Two electrons in a double well, in one dimension

Two electrons (ħ = m = 1) move in the continuum on the whole line, in the potential v(x) = −2.5/cosh²(x + 1) − 2/cosh²(x − 1). They have the softened Coulomb repulsion w(r) = 1/√(r² + 1). E is the lowest singlet, and E′ the lowest triplet.

Bounds, including those on v, orbital energies and Onsager's cost, are rounded outwards (lower ones down, upper ones up). Gaps and the percentage recovered come from the printed numbers.

Cutting the line at ±7 with Neumann conditions can only lower E, and v ≥ −0.001 outside. With one or two electrons out there, their repulsion dropped and the rest bounded as below, the energy is at least −1.969 − 0.001 = −1.970 or −2 × 0.001 = −0.002. So a lower bound for |x| < 7 holds on the whole line, up to −1.970.

Inside the cuts, orbitals 1 to 3 have energies of at least −1.969, −1.302, −0.390. Dropping w gives E ≥ −2 × 1.969 = −3.938.

Onsager: w is positive definite, so the two electrons with countercharges 1.2 and 0.8 at −1 and 1 have energy ≥ 0, self-terms included. In place of their repulsion, v gains 1.2w(|x + 1|) + 0.8w(|x − 1|), at a cost of ½(2 + 1.2² + 0.8²)w(0) + 0.96w(2) ≤ 2.470. The new levels inside the cuts give E ≥ −2 × 0.544 − 2.470 = −3.558, recovering 53% of w's effect (about 0.722).

A preliminary trial state gives E ≤ −3.21. Bazley's inequality w ≥ P[P(w + c)⁻¹P]⁻¹P − c holds for any projection P and shift c > 0. If P keeps the orbital products with energy under the cutoff −3.21 + c, all others stay at or above −3.21, and a finite matrix gives the bound. For the orbitals (1,1) alone, ⟨w⟩ ≈ 0.751 would become 1/0.8224 − 0.5 ≈ 0.716 at c = 0.5. The cutoff −2.71 keeps (1,1) and (1,2), where 1/(w + 0.5) ≈ [[0.822, −0.046], [−0.046, 0.826]]. From unrounded entries and orbital energies, H becomes [[−3.217, 0.068], [0.068, −2.555]], which gives −3.224. The best trial state's main configurations in the first eight orbitals have these uncertified weights.
orbitals | energy | in that matrix's lowest state | in the best trial state
(1,1) | −2 × 1.969 = −3.938 | 0.9898 | 0.9709
(2,2) | −2 × 1.302 = −2.604 | left out | 0.0119
(1,2) | −1.969 − 1.302 = −3.271 | 0.0102 | 0.0103
(1,3) | −1.969 − 0.390 = −2.359 | left out | 0.0060
all others | – | under 0.0005 | 0.0009

Rayleigh–Ritz with walls at ±7 gives upper bounds, and gaps are relative to w's effect, 0.722.
c | cutoff | Neumann states | lower | upper | gap | time
0.5 | −2.71 | 2 | −3.224 | −3.190 | 4.7% | 70 ms
1.5 | −1.71 | 7 | −3.2169 | −3.2140 | 0.40% | 60 ms
3 | −0.21 | 21 | −3.21605 | −3.21549 | 0.078% | 70 ms
5 | 1.79 | 58 | −3.21593 | −3.21581 | 0.017% | 80 ms
10 | 6.79 | 141 | −3.2159009 | −3.2158917 | 0.0013% | 0.13 s
Neumann cuts at ±2 give −3.464 inside and −3.153 outside, and walls there give −2.962. Neumann cuts at ±4 give −3.217 inside and −1.995 outside, and walls there give −3.215. Altogether −3.2159009 ≤ E ≤ −3.2158917.

The same method encloses the other state.
state | bound without w (inside the cuts) | main orbitals and weight | lower | upper | minus E
lowest triplet | −3.271 | (1,2), 99% | −2.7804841 | −2.7804769 | [0.4354076, 0.4354240]

Other repulsions give:
w | E | E′ − E
0.1/√(r² + 1) | [−3.86192, −3.86191] | [0.64229, 0.64231]
0.25/√(r² + 1) | [−3.75065, −3.75064] | [0.60572, 0.60574]
0.5/√(r² + 1) | [−3.56820, −3.56819] | [0.54643, 0.54645]
1.5/√(r² + 1) | [−2.88298, −2.88297] | [0.33709, 0.33711]